Gap at charge neutrality of a Dirac cone in an oblique superlattice with plane group p1

In the infinite plane, H = σ·p + U + mσz with p = −i∇ and

U = 0
m = 0.1 − 0.3 C₁ + 0.4 C₂ − 0.3 C₃
C₁ = sin x
C₂ = cos y
C₃ = cos(x − y)

The coordinates are the phases of the reciprocal basis vectors b₁ and b₂, the second anticlockwise of the first, and energies are in units of ħ|b₁| times the cone's velocity. Reciprocal vectors G = (h, j) have integer entries, and |G|² = h² + 0.5hj + 1.5j². Number the bands in order as …, −1, 1, …, continuing from the bare cones. Bound Δ = min E₁(k) − max E₋₁(k).

Bounds, including those on ‖W‖ and |k| below, are rounded outwards (lower ones down, upper ones up). Percentages and bounds on Δ come from the printed numbers.

Subdivision bounds the two entries of W = U + mσz: −0.77 ≤ 0.1 − 0.3 C₁ + 0.4 C₂ − 0.3 C₃ ≤ 0.97 and −0.97 ≤ −0.1 + 0.3 C₁ − 0.4 C₂ + 0.3 C₃ ≤ 0.77. So ‖W‖ ≤ 0.97.

H has no lowest level, so a truncated matrix A gives no bound by itself. In the window |E| < 0.65, and for |k| ≤ 0.723, an omitted wave keeps a margin d = |G| − 0.723 − 0.97 − 0.65. If every d is positive, the omitted block of H − E has an inverse between ±1/d, even while W is being switched on. So by the Schur complement, with N states kept, bands −1 and 1 lie between levels N/2 and N/2 + 1 of A − R and the same levels of A + R, where R = Σ W|p⟩⟨p|W/d over the omitted states. A bound counts only if it falls inside the window. Where a coarse search puts the edges:

states | least d | E₋₁ at (0, 0), in A | certified | E₁ at (0, 0), in A | certified
18 | (√4 − 0.723) − 1.62 ≈ −0.34 | −0.0805 | no bound | 0.0805 | no bound
46 | (√9 − 0.723) − 1.62 ≈ 0.66 | −0.08139 | [−0.08152, −0.08127] | 0.08139 | [0.08127, 0.08152]
90 | (√18 − 0.723) − 1.62 ≈ 1.90 | −0.08138 | [−0.08139, −0.08138] | 0.08138 | [0.08138, 0.08139]

In A, E₋₁ is too high with 18 states, and E₁ is too low with 18 states. The zone is a polygon with corners (14/23, −10/23), (9/23, 10/23), (9/23, −13/23), (−9/23, 13/23), (−9/23, −10/23) and (−14/23, 10/23).

k | bare cones | E₋₁ | E₁
(0, 0) | 0, 0 | [−0.082, −0.081] | [0.081, 0.082]
(1/2, 0) | −0.50, 0.50 | [−0.379, −0.378] | [0.378, 0.379]
(0, 1/2) | −0.61, 0.61 | [−0.439, −0.438] | [0.438, 0.439]
(1/2, −1/2) | −0.71, 0.71 | [−0.538, −0.537] | [0.537, 0.538]
(14/23, −10/23) | −0.72, 0.72 | [−0.508, −0.507] | [0.563, 0.564]
(9/23, 10/23) | −0.72, 0.72 | [−0.564, −0.563] | [0.507, 0.508]

A is affine in k. On a triangle, the top Ritz value of A + R in the centre's states up to band −1 is convex, and so greatest at a corner. Six triangles give E₋₁ ≤ 0.030:

corners | top Ritz value there
(0, 0), (−9/23, 13/23), (−14/23, 10/23) | −0.006, −0.491, −0.542
(5/46, 3/46), (9/23, 10/23), (−9/23, 13/23) | −0.112, −0.467, −0.370
(14/23, −10/23), (−9/23, −10/23), (−14/23, 10/23) | 0.013, −0.427, 0.030
(14/23, −10/23), (−9/23, 13/23), (0, 0) | −0.087, −0.078, −0.054
(14/23, −10/23), (9/23, −13/23), (−9/23, −10/23) | −0.419, −0.545, −0.229
(14/23, −10/23), (9/23, 10/23), (5/46, 3/46) | −0.287, −0.421, −0.133

For E₁, add to A − R a large multiple of the projector on the centre's states up to band −1. By its rank, the least eigenvalue is still at most the level that bounds E₁. That is concave, and so least at a corner. Six triangles give E₁ ≥ −0.011:

corners | least eigenvalue there
(0, 0), (−9/23, −10/23), (−14/23, 10/23) | 0.017, 0.387, 0.314
(0, 0), (−9/23, 13/23), (−14/23, 10/23) | 0.005, 0.543, 0.485
(14/23, −10/23), (−9/23, −10/23), (0, 0) | 0.403, 0.365, 0.016
(14/23, −10/23), (−9/23, 13/23), (0, 0) | 0.114, 0.076, 0.054
(14/23, −10/23), (9/23, −13/23), (−9/23, −10/23) | 0.457, 0.489, 0.261
(14/23, −10/23), (9/23, 10/23), (−9/23, 13/23) | −0.011, 0.452, 0.154

Conversely, E₋₁ ≥ −0.0813779 at about (−0.0002, −0.001) and E₁ ≤ 0.0813781 at about (0, 0.001), both found by the bisection below, so Δ ≤ 0.1627560. The slack is the distance to that, as a share of its size. Now bisect the worst cell repeatedly, each half keeping its parent's bound if that is better.

triangles | max E₋₁ ≤ | min E₁ ≥ | Δ ≥ | slack | time
6 + 6 | 0.030 | −0.011 | −0.041 | 125% | 0.2 s
24 + 24 | −0.035 | 0.034 | 0.069 | 58% | 0.8 s
100 + 100 | −0.0806 | 0.0806 | 0.1612 | 0.96% | 3.2 s
400 + 400 | −0.0813746 | 0.0813746 | 0.1627492 | 0.0042% | 11 s

So 0.1627492 ≤ Δ ≤ 0.1627560. Discarding the cells whose bounds rule them out puts the maximum within 0.004 of (0, −0.001) and the minimum within 0.004 of (0, 0.001), up to symmetry.